Counting the levels of a Coulomb centre inside an attractive shell

In the continuum in three dimensions, H = −½∇² + V(r) in atomic units, with V(r) = −1/r − 0.3e^(−(r − 6)²). For E = −0.006, −0.01 and −0.2, limit the number N(ℓ) of levels below E with angular momentum ℓ, and the total Σ(2ℓ + 1)N(ℓ).

Limits and their constants are rounded outwards to the digits shown (lower ones down, upper ones up), before being turned into whole counts; bounds on q may have an extra margin. The tables' limits and the percentages come from the printed numbers.

In t = ln r, N(ℓ) counts the levels of −d²/dt² − q below −λ², where λ = ℓ + ½ and q = r²(E − V)/0.5. At E = −0.006, q = 2r − 0.012r² + 0.6r²e^(−(r − 6)²), which peaks at r ≈ 83 and vanishes at 167. As q ≤ 83.34 ≤ 9.5², only ℓ ≤ 8 can count (Hardy). Each nodal interval needs its own share of ∫q₊^p dt, where q₊ = max(q, 0) (Bargmann for p = 1, otherwise Glaser–Martin–Grosse–Thirring):
∫q₊ dt ≈ 173.05, times 1/2, gives N ≤ 86.53/λ
∫q₊² dt ≈ 9508.3, times 3/16, gives N ≤ 1783/λ³
∫q₊⁴ dt ≈ 4.4337×10⁷, times 945/8192, gives N ≤ 5115000/λ⁷
Solvable wells in t, with y ∝ r^b, give both limits. Morse's c + A(2y − y²) has ⌈(√A − √(λ² − c))/|b| − ½⌉ levels. Pöschl and Teller's c + Ay/(1 + y)² has ⌈(√(A + b²/4) − 2√(λ² − c))/b − ½⌉ levels. A negative count means none. Interval arithmetic proves:
(a) Aimed at ℓ = 0, y = r/83 allows q ≥ 83(2y − y²), so N ≥ ⌈8.610 − λ⌉.
(b) Aimed at ℓ = 6, y = (r/73)³ allows q ≤ 35.68 + 224y/(1 + y)², so N ≤ ⌈4.514 − 2√(λ² − 35.68)/3⌉ for λ² > 35.68.
(c) Aimed at ℓ = 0, y = (r/66)^(2/3) allows q ≤ 94(2y − y²), so N ≤ ⌈14.044 − 3λ/2⌉.
The table has the three integral limits that depend on λ, which are to be rounded down, and the lettered ones, which are to be rounded up. Then come the range that all the limits prove, and the true N from a validated node count.
ℓ | p=1 | p=2 | p=4 | (a) | (b) | (c) | proved | N
0 | 173.1 | 14300 | 655000000 | 8.11 | none | 13.30 | 9–14 | 9
1 | 57.7 | 529 | 300000 | 7.11 | none | 11.80 | 8–12 | 8
2 | 34.7 | 115 | 8390 | 6.11 | none | 10.30 | 7–11 | 7
3 | 24.8 | 41.6 | 796 | 5.11 | none | 8.80 | 6–9 | 6
4 | 19.3 | 19.6 | 137 | 4.11 | none | 7.30 | 5–8 | 5
5 | 15.8 | 10.8 | 33.6 | 3.11 | none | 5.80 | 4–6 | 4
6 | 13.4 | 6.50 | 10.5 | 2.11 | 2.81 | 4.30 | 3 | 3
7 | 11.6 | 4.23 | 3.84 | 1.11 | 1.50 | 2.80 | 2 | 2
8 | 10.2 | 2.91 | 1.60 | 0.11 | 0.49 | 1.30 | 1 | 1
The total, 285, is bracketed by 9 + 24 + 35 + 42 + 45 + 44 + 39 + 30 + 17 = 285 and 14 + 36 + 55 + 63 + 72 + 66 + 39 + 30 + 17 = 392. For ℓ ≤ 8, Bargmann alone allows 1522, and all the integrals 1103. Numerically, as λ rises from ½, N drops at λ ≈ 0.83, 1.72, 3.23, 4.20, 4.66, 5.63, 6.63, 7.63 and 8.63. These have Σλ ≈ 43.16 and Σλ³ ≈ 1771, which are 50% and 99% of their Lieb–Thirring limits, 86.53 and 1783.

At E = −0.01, q = 2r − 0.02r² + 0.6r²e^(−(r − 6)²), which peaks at r ≈ 50 and vanishes at 100. As q ≤ 50.01 ≤ 7.5², only ℓ ≤ 6 can count. The integrals are about 106.381, 3578.5 and 5950300, so N ≤ 53.20/λ, 671.0/λ³ and 686500/λ⁷.
(a) Aimed at ℓ = 0, y = r/50 allows q ≥ 50(2y − y²), so N ≥ ⌈6.571 − λ⌉.
(b) Aimed at ℓ = 0, y = (r/36)^(2/3) allows q ≤ 65(2y − y²), so N ≤ ⌈11.594 − 3λ/2⌉.
ℓ | p=1 | p=2 | p=4 | (a) | (b) | proved | N
0 | 106.4 | 5370 | 87900000 | 6.07 | 10.85 | 7–11 | 7
1 | 35.5 | 199 | 40200 | 5.07 | 9.35 | 6–10 | 6
2 | 21.3 | 42.95 | 1130 | 4.07 | 7.85 | 5–8 | 5
3 | 15.2 | 15.7 | 107 | 3.07 | 6.35 | 4–7 | 4
4 | 11.9 | 7.37 | 18.4 | 2.07 | 4.85 | 3–5 | 3
5 | 9.68 | 4.04 | 4.51 | 1.07 | 3.35 | 2–4 | 2
6 | 8.19 | 2.45 | 1.41 | 0.07 | 1.85 | 1 | 1
The total, 140, is bracketed by 7 + 18 + 25 + 28 + 27 + 22 + 13 = 140 and 11 + 30 + 40 + 49 + 45 + 44 + 13 = 232.

At E = −0.2, q = 2r − 0.4r² + 0.6r²e^(−(r − 6)²), which peaks at r ≈ 6.1 and vanishes at 7.25. As q ≤ 19.42 ≤ 4.5², only ℓ ≤ 3 can count. The integrals are about 10.059, 79.339 and 18978, so N ≤ 5.030/λ, 14.88/λ³ and 2190/λ⁷.
(a) Aimed at ℓ = 0, y = r/2.7 allows q ≥ −2.44 + 4.9(2y − y²), so N ≥ ⌈1.713 − √(λ² + 2.44)⌉.
(b) Aimed at ℓ = 2, y = (r/6.1)¹² allows q ≤ 2.5 + 68y/(1 + y)², so N ≤ ⌈0.350 − √(λ² − 2.5)/6⌉ for λ² > 2.5.
(c) Aimed at ℓ = 0, y = r/7.2 allows q ≤ 20(2y − y²), so N ≤ ⌈3.973 − λ⌉.
ℓ | p=1 | p=2 | p=4 | (a) | (b) | (c) | proved | N
0 | 10.1 | 120 | 281000 | 0.07 | none | 3.48 | 1–4 | 2
1 | 3.36 | 4.41 | 129 | −0.46 | none | 2.48 | 0–3 | 1
2 | 2.02 | 0.96 | 3.59 | −1.24 | 0.03 | 1.48 | 0 | 0
3 | 1.44 | 0.35 | 0.35 | −2.12 | −0.17 | 0.48 | 0 | 0
The total, 5, is bracketed by 1 and 4 + 9 = 13.